C–H stretches of 1,3-oxathiole with 2 quanta

In 1,3-oxathiole (SMILES C1=CSCO1), take 2 C–H bonds that share their C atom, namely those of the CH₂ group, and no other motion. With Δrᵢ a bond's extension and Morse parameters a = 2 Å⁻¹, let xᵢ = aᵢΔrᵢ ∈ ℝ, pᵢ = −i∂/∂xᵢ and yᵢ = 1 − exp(−xᵢ). Masses, angles and B3LYP/def2-SVP force constants, rounded, give in cm⁻¹

H = 72.5(p₁² + p₂²) − 3.72p₁p₂ + 32400(y₁² + y₂²) + 790y₁y₂.

With eigenvalues E₀ ≤ E₁ ≤ … counted by multiplicity, enclose the cluster E₃ to E₅, in which the bonds share 2 quanta. All claims are about this model, not about experiment.

Bounds, including derived ones and the highest Ritz value, are rounded outwards (lower ones down, upper ones up), and the fraction paid for each cross term is rounded up. Percentages come from the printed numbers.

Uncoupled, the Morse levels are 3065.290(v + ½) − 72.5(v + ½)². In products of those states the cluster's diagonal energies are 8726.8 for |20⟩, |02⟩; 8873.6 for |11⟩. Moving one quantum gives elements such as ⟨20|H|11⟩ = −26.1; for harmonic bonds 1 and 2 with a single quantum it would be −1.86·21.14 + 395/21.14 = −20.6, where 21.14 is √(32400/72.5). The eigenvalues of this block are the usual local-mode estimate, and are not bounds.

To count levels, pay for each cross term out of its two squares (2|ab| ≤ a² + b²). That leaves 0.974 of the pᵢ² terms and 0.987 of the yᵢ² terms, so H is at least a sum of Morse oscillators with levels 3005.450(v + ½) − 70.615(v + ½)². It gives E₃ ≥ 8557.3, which is 158 too low. But it has just 6 states with at most 2 quanta, and the lowest of the others, |03⟩, proves E₆ ≥ 11139.1.

That is 2256 above the highest Ritz value in those 6 products, 8882.81, so Temple's inequality, with that Ritz vector's variance, gives E₅ ≥ 8877.63. For the other levels it would divide by spacings inside the cluster. Lehmann's method needs only the outer gap: if (H − λ)(H − 11139.1) is negative on a j-dimensional space, then E_(6−j) > λ. The table gives the distance between Lehmann's and Ritz's bounds before rounding, for three levels and for the widest in the cluster, which is also given relative to the cluster's spread of 165.

quanta in the basis | functions | E₀ | E₃ | E₅ | widest | widest/spread | time
≤ 2 | 6 | 0.038 | 3.8 | 5.2 | 5.2 | 3.2% | 20 ms
≤ 4 | 15 | 0.00032 | 0.68 | 0.59 | 0.68 | 0.41% | 20 ms
≤ 6 | 28 | 6.4×10⁻⁶ | 0.013 | 0.010 | 0.013 | 0.0079% | 20 ms
≤ 8 | 45 | 3.3×10⁻⁷ | 0.00039 | 0.00034 | 0.00040 | 0.00024% | 30 ms

The best enclosures are 3028.94444 ≤ E₀ ≤ 3028.94446 and the following. The last column is the Ritz state's weight on products with all quanta in one bond, uncertified.

level | enclosure | block's eigenvalue | which is | weight
E₃ | [8715.63886, 8715.63926] | 8717.22 | too high | 0.95
E₄ | [8726.16126, 8726.16167] | 8727.73 | too high | 1.00
E₅ | [8880.74274, 8880.74309] | 8882.30 | too high | 0.05

The same calculation encloses the lower clusters. The lowest 2 levels of a cluster span [38.383, 38.384] with 1 quantum and [10.522, 10.523] with 2. So for these C–H bonds the span provably shrinks from 1 to 2 quanta.

Gaps and ratios use the printed bounds unless stated. Intermediate decimals and uncertified values are each rounded from full precision.